Moment hierarchy for the spin-1/2 Heisenberg model on a modulated body-centred cubic lattice, J = (1, 0.5)

Spins 1/2 sit on an infinite body-centred cubic lattice with a periodic pattern of couplings. Its 3D cell has four sites (A1, A2, B, C), and B(−1,0,0) is B shifted by (−1,0,0) cells. Each cell's 16 bonds form two symmetry classes:
class 1, J₁ = 1: A1–B, A1–B(−1,0,0), A1–B(0,1,0), A1–B(−1,1,0), A2–B, A2–B(−1,0,0), A2–B(0,1,0), A2–B(−1,1,0) (making sheets)
class 2, J₂ = 0.5: A1–C(0,0,−1), A1–C(−1,0,−1), A1–C(0,1,−1), A1–C(−1,1,−1), A2–C, A2–C(−1,0,0), A2–C(0,1,0), A2–C(−1,1,0) (making sheets)
H = Σ J Sᵢ·Sⱼ counts each bond once, with ħ = 1. Bound the ground-state energy per site, e.

Bounds and proved ranges are rounded outwards (lower ends down, upper ends up), and a tiny safety margin can shift even round values. Gaps and percentages come from the printed numbers.

Let c₁, c₂ be the means of ⟨S·S⟩ over each class. Then e = 2c₁ + c₂. Squares give a first bound. Their four-spin terms cancel by S×S = iS, and an unbonded pair is given its extreme S·S.
Let S be A1's spin, and L₁ the sum over B, B(−1,0,0), B(0,1,0), B(−1,1,0) and L₂ the sum over C(0,0,−1), C(−1,0,−1), C(0,1,−1), C(−1,1,−1). For U = −5S − 0.5 L₁ − 0.5 L₂ + iS×(L₁ + L₂) and V = 2.5 + S·(L₁ + L₂),
  0 ≤ U†·U + V² = 25 + 18S·L₁ + 18S·L₂ + L₁² + 2L₁·L₂ + L₂².
On average S·L₁ = 4c₁, S·L₂ = 4c₂, L₁² ≤ 6, L₁·L₂ ≤ 4 and L₂² ≤ 6, so 72c₁ + 72c₂ ≥ −45.
Let S be B's spin, and L₁ the sum over A1, A1(1,0,0), A1(0,−1,0), A1(1,−1,0), A2, A2(1,0,0), A2(0,−1,0), A2(1,−1,0). For U = −5S − 0.5 L₁ + iS×L₁ and V = 2.5 + S·L₁,
  0 ≤ U†·U + V² = 25 + 18S·L₁ + L₁².
On average S·L₁ = 8c₁ and L₁² ≤ 20, so 144c₁ ≥ −45.
Multiplying by 1/72 and 0.006944 and adding gives e ≥ −0.93748 + R, with the remainder R = 0.00007 c₁ (rounded away from zero). Since c₁ ≥ −3/4, R ≥ −0.00006. So e ≥ −0.9376.

Any state bounds e from above. These repeat a unit along the given cell vectors, perhaps with commuting or disjoint gates on top, so that interval arithmetic can evaluate them on the infinite lattice.
optimized unit | repeated by | e ≤
four unentangled spins | (1,0,0) (0,1,0) (0,0,1) | −0.75 + 10⁻⁶
four spins with 16 commuting gates exp(−iθSᶻSᶻ), one a bond, in local axes | (1,0,0) (0,1,0) (0,0,1) | −0.8525
one 16-site cluster | (1,1,0) (1,−1,1) (1,−1,−1) | −0.8133
one 16-site cluster joined by four 4-site gates | (2,0,0) (1,−2,0) (0,0,1) | −0.8442

The matrix ⟨P†Q⟩ over any list of operators is positive semidefinite in every state. A ground state averaged over symmetries keeps its energy, so entries can be equated under translations and 16 point operations, and many vanish or coincide by spin symmetries and time reversal. Optimizing over the remaining entries, or moments, is a semidefinite program, whose dual certificate is verified in interval arithmetic. Lists are centred on A1, B and C, with 1 included, and reach is the sum of an operator's sites' distances from the centre, in bonds. For example, with A1, B, C(0,0,−1) as sites 0 to 2, the matrix's real part, summed over components, includes
P \ Q | S₀ | S₁ | S₂ | iS₀×S₁ | iS₀×S₂
S₀ | 3/4 | c₁ | c₂ | −c₁ | −c₂
S₁ | c₁ | 3/4 | ⟨S₁·S₂⟩ | c₁ | 0
S₂ | c₂ | ⟨S₁·S₂⟩ | 3/4 | 0 | c₂
iS₀×S₁ | −c₁ | c₁ | 0 | 3/8 − (1/2)c₁ | (1/2)⟨S₁·S₂⟩
iS₀×S₂ | −c₂ | 0 | c₂ | (1/2)⟨S₁·S₂⟩ | 3/8 − (1/2)c₂

rung | operators added (how many at each centre) | moments | e ≥ | relative gap to −0.8525 | uncertified c₁, c₂ | seconds
1 | Sᵢ to reach 1 (9+9+9) | 17 | −2.2501 | 164% | −0.750, −0.750 | <0.1
2 | Sᵢ to reach 2 (35+35+35) | 63 | −2.2501 | 164% | −0.750, −0.750 | <0.1
3 | Sᵢ·Sⱼ on bonds to reach 3 (64+64+64) | 262 | −1.3962 | 64% | −0.465, −0.465 | 0.2
4 | Sᵢ×Sⱼ on bonds to reach 1 (8+8+8) | 262 | −0.9494 | 11% | −0.321, −0.308 | 0.2
5 | rank-2 SᵢSⱼ on bonds to reach 1 (8+8+8) | 262 | −0.9494 | 11% | −0.321, −0.308 | 0.2
6 | products of spins two steps apart to reach 2 (162+162+162) | 1288 | −0.9044 | 6.1% | −0.303, −0.297 | 2
7 | three-spin products to reach 2 (112+112+112) | 1288 | −0.9044 | 6.1% | −0.303, −0.297 | 4
8 | Sᵢ to reach 3 (91+91+91); Sᵢ×Sⱼ on bonds to reach 3 (64+64+64); rank-2 SᵢSⱼ on bonds to reach 3 (64+64+64); three-spin products to reach 3 (336+336+336) | 4377 | −0.8865 | 4.0% | −0.299, −0.289 | 63
Rank 2 is the symmetric traceless part of the tensor product, and pairs two steps apart get all three products. Three-spin products live on connected triples, as Sᵢ(Sⱼ·Sₖ) and Sᵢ·(Sⱼ×Sₖ). The levels of an eight-arm star require 8c₁ ≥ −2.5, but rungs 1, 2, 3, 4 and 5 have −6.000, −6.000, −3.720, −2.568 and −2.568. Rung 6 has −2.424.

Starting from rung 7's −0.9044, each group of operators is either dropped or extended by one shell, and the extensions' gains were used to choose rung 8:
operators | e ≥ if dropped | next reach (how many) | moments | e ≥ if extended
Sᵢ | −0.9044 | 3 (91+91+91) | 2378 | −0.8897
Sᵢ·Sⱼ on bonds | −0.9044 | 5 (216+216+216) | 2815 | −0.9043
Sᵢ×Sⱼ on bonds | −0.9044 | 3 (64+64+64) | 2328 | −0.8912
rank-2 SᵢSⱼ on bonds | −0.9044 | 3 (64+64+64) | 2328 | −0.9044
products of spins two steps apart | −0.9376 | not run | – | –
three-spin products | −0.9044 | 3 (336+336+336) | 2328 | −0.8921
Dropping products of spins two steps apart costs most, 0.0332 or 64% of that rung's gap. Of the extensions that were run, that of Sᵢ gains most, 0.0147 or 28% of that rung's gap. Adding Sᵢ·Sⱼ on bonds gained 0.8539 at first, but none of that is lost by dropping them now.

Rung 8 raises the −0.9376 worked out above to −0.8865, with a separate certificate that isn't printed. So −0.8865 ≤ e ≤ −0.8525, which is 0.1025 to 0.1365 below the unentangled state's −0.75. Quantum Monte Carlo on 1024 sites at temperature 1/40 gives an uncertified −0.8671 ± 0.0002, 57% of the way from the lower bound to the upper. Minimizing and maximizing a mean under rung 7 and e ≤ −0.8525 bounds it too.
symmetry-averaged mean | rung 8, uncertified | best trial state | proved range
c₁ | −0.299 | −0.288 | −0.311 to −0.271
c₂ | −0.289 | −0.276 | −0.310 to −0.230
S·S on A1–A2 (2 steps) | 0.238 | not run | ≥ 0.100
S·S on A1–A1(1,0,0) (2 steps) | 0.233 | not run | ≥ 0.143
S·S on A1–C (3 steps) | −0.233 | not run | −0.329 to 0.006
S·S on A1–B(1,0,0) (3 steps) | −0.217 | not run | −0.309 to −0.046
S·S on A1–A1(0,0,1) (4 steps) | 0.229 | not run | not run

At other values of J₂, rung 7 and a state with commuting gates, its repeating unit and angles chosen afresh for each row, give these bounds, beside the rung's uncertified means:
J₂ | e ≥ | e ≤ | relative gap | c₁ | c₂ | S·S on A1–A2
−0.1 | −0.6645 | −0.6370 | 4.3% | −0.31 | 0.22 | 0.25
0.1 | −0.6730 | −0.6388 | 5.4% | −0.31 | −0.27 | 0.25
0.3 | −0.7862 | −0.7435 | 5.7% | −0.31 | −0.29 | 0.24
0.7 | −1.0239 | −0.9635 | 6.3% | −0.30 | −0.30 | 0.24
0.9 | −1.1439 | −1.0759 | 6.3% | −0.30 | −0.30 | 0.24
1.3 | −1.3849 | −1.3030 | 6.3% | −0.30 | −0.30 | 0.23